Barta bounds for the 3dπ level of NLi⁹⁺ at R = 1

An electron in ℝ³ has H = −½Δ − 7/r_A − 3/r_B in atomic units, with A and B fixed 1 apart. With ξ = r_A+r_B and η = r_B−r_A, 3dπ is ρe^(iφ)f(ξ)g(η), in cylindrical ρ and φ, where f has no node and g has one node. We enclose its energy E without any integral.

Bounds are rounded outwards (lower ones down, upper ones up). Gaps come from the printed bounds.

For E = −2p², 2r_Ar_B(H−E) acts on fg as the sum of
X = −(ξ²−1)∂² − 4ξ∂ + p²(ξ²−1) − 10ξ and Y = −(1−η²)∂² + 4η∂ + p²(1−η²) − 4η.
X's lowest eigenvalue α and Y's second β grow with p and cancel at 3dπ, so α + β ≥ 0 at some p proves E ≥ −2p². Barta's inequality, applied between the nodes, keeps them within the ranges of Xf/f and Yg/g for trial functions with the right numbers of nodes. These ratios have poles unless Xf and Yg vanish at the nodes.

From below, take p = 1.675, t = (ξ−1)/(ξ+1) in [0,1), and f = (ξ+1)^(0.99) e^(−1.675ξ)h(t). Then Xf/f has the term (3.35×2.99 − 10)ξ ≥ 0.0165, and the rest is −5.2965 − 1.9701t − [t(1−t)²h″ + (2 − 6.72t − 1.98t²)h′]/h. Put h = exp(∫v dt) with v = 0.25. That makes the rest
−5.7965 − 0.3526t + 0.62t² − 0.0625t³,
whose turning and end values are −5.7965 at t = 0, −5.8482 at 0.30 and −5.5916 at 1. Adding the ξ term's 0.0165, α ≥ −5.832.
Put g = (η−0.34)exp(∫v dη) with v = ℓ + (η−0.34)(0.33 − 0.06η), where ℓ ≈ 0.7689 has the least degree that makes Yg vanish at 0.34. Then Yg/g = 2.8056 − 4η − 2.8056η² − (1−η²)(0.7816 + 0.3402η + 0.0440η² − 0.0420η³ + 0.0036η⁴) + 4η(0.6567 + 0.3504η − 0.06η²) − (−3.8628 − 1.6578η − 0.66η² + 0.12η³), the last bracket coming from differentiating the factor (η−0.34). That is
5.8868 − 0.0557η − 0.0064η² + 0.0223η³ + 0.0404η⁴ − 0.0420η⁵ + 0.0036η⁶,
which runs from 5.9999 at η = −1 to 5.8489 at 1. So β ≥ 5.848, α + β ≥ 0.016, and E ≥ −2(1.675)² ≥ −5.612. Here and below, coefficients are shown rounded, but each step and value uses the exact ones.

From above, take p = 1.655, and f = (ξ+1)^(1.02) e^(−1.655ξ)h(t). Then Xf/f has the term (3.31×3.02 − 10)ξ ≤ −0.0038, and the rest is −5.4162 − 2.0604t − [t(1−t)²h″ + (2 − 6.58t − 2.04t²)h′]/h. Put h = exp(∫v dt) with v = 0.24. That makes the rest
−5.8962 − 0.5388t + 0.6048t² − 0.0576t³,
whose turning and end values are −5.8962 at t = 0, −6.0219 at 0.48 and −5.8878 at 1. Adding the ξ term's −0.0038, α ≤ −5.891.
Put g = (η−0.34)exp(∫v dη) with v = ℓ + (η−0.34)(0.31 − 0.05η), where ℓ ≈ 0.7689 has the least degree that makes Yg vanish at 0.34. Then Yg/g = 2.7390 − 4η − 2.7390η² − (1−η²)(0.7672 + 0.3339η + 0.0406η² − 0.0327η³ + 0.0025η⁴) + 4η(0.6635 + 0.327η − 0.05η²) − (−3.9028 − 1.6378η − 0.62η² + 0.1η³)
= 5.8747 − 0.0422η − 0.0844η² + 0.0666η³ + 0.0381η⁴ − 0.0327η⁵ + 0.0025η⁶,
whose turning and end values are 5.8391 at η = −1, 5.8391 at −0.993, 5.8793 at −0.21 and 5.8225 at 1. So β ≤ 5.880, α + β ≤ −0.011, and E ≤ −2(1.655)² ≤ −5.478.

At p = 1.675, α's floor −5.832 becomes −7.26 without the coefficient 0.25. At p = 1.675, β's floor 5.848 becomes 4.93 with the node 0.34 at 0.29, 5.36 with the node 0.34 at 0.39, 4.23 without the coefficient 0.33 and 5.67 without the coefficient −0.06. Without (ξ+1)^(0.99), Xf/f would fall like −3.3ξ and give no bound.

Tuning p, the nodes and the polynomials in the two exponents, of the listed degrees in t and η, gives these bounds on E. It starts from a fit to the finite-difference results below. The slack is how far the floors lie under α and β at the true p.
degrees | lower | upper | gap/(−E) | slack under α, β | time
0, 1 | −7.46 | −4.74 | 49% | 1, 1 | 30 ms
0, 2 | −6.33 | −5.14 | 21% | 1, 0.1 | 60 ms
1, 3 | −5.567 | −5.500 | 1.2% | 0.01, 0.003 | 70 ms
1, 4 | −5.567 | −5.503 | 1.2% | 0.01, 0.002 | 80 ms
2, 5 | −5.5602 | −5.5587 | 0.027% | 0.001, 8×10⁻⁵ | 80 ms
3, 7 | −5.559296 | −5.559217 | 0.0014% | 2×10⁻⁵, 6×10⁻⁶ | 0.1 s
4, 9 | −5.5592832 | −5.5592807 | 4.5×10⁻⁵% | 3×10⁻⁶, <10⁻⁶ | 0.2 s

Finite differences, uncertified, give E ≈ −5.55928 and α = −β ≈ −5.882, with g vanishing at η ≈ 0.343.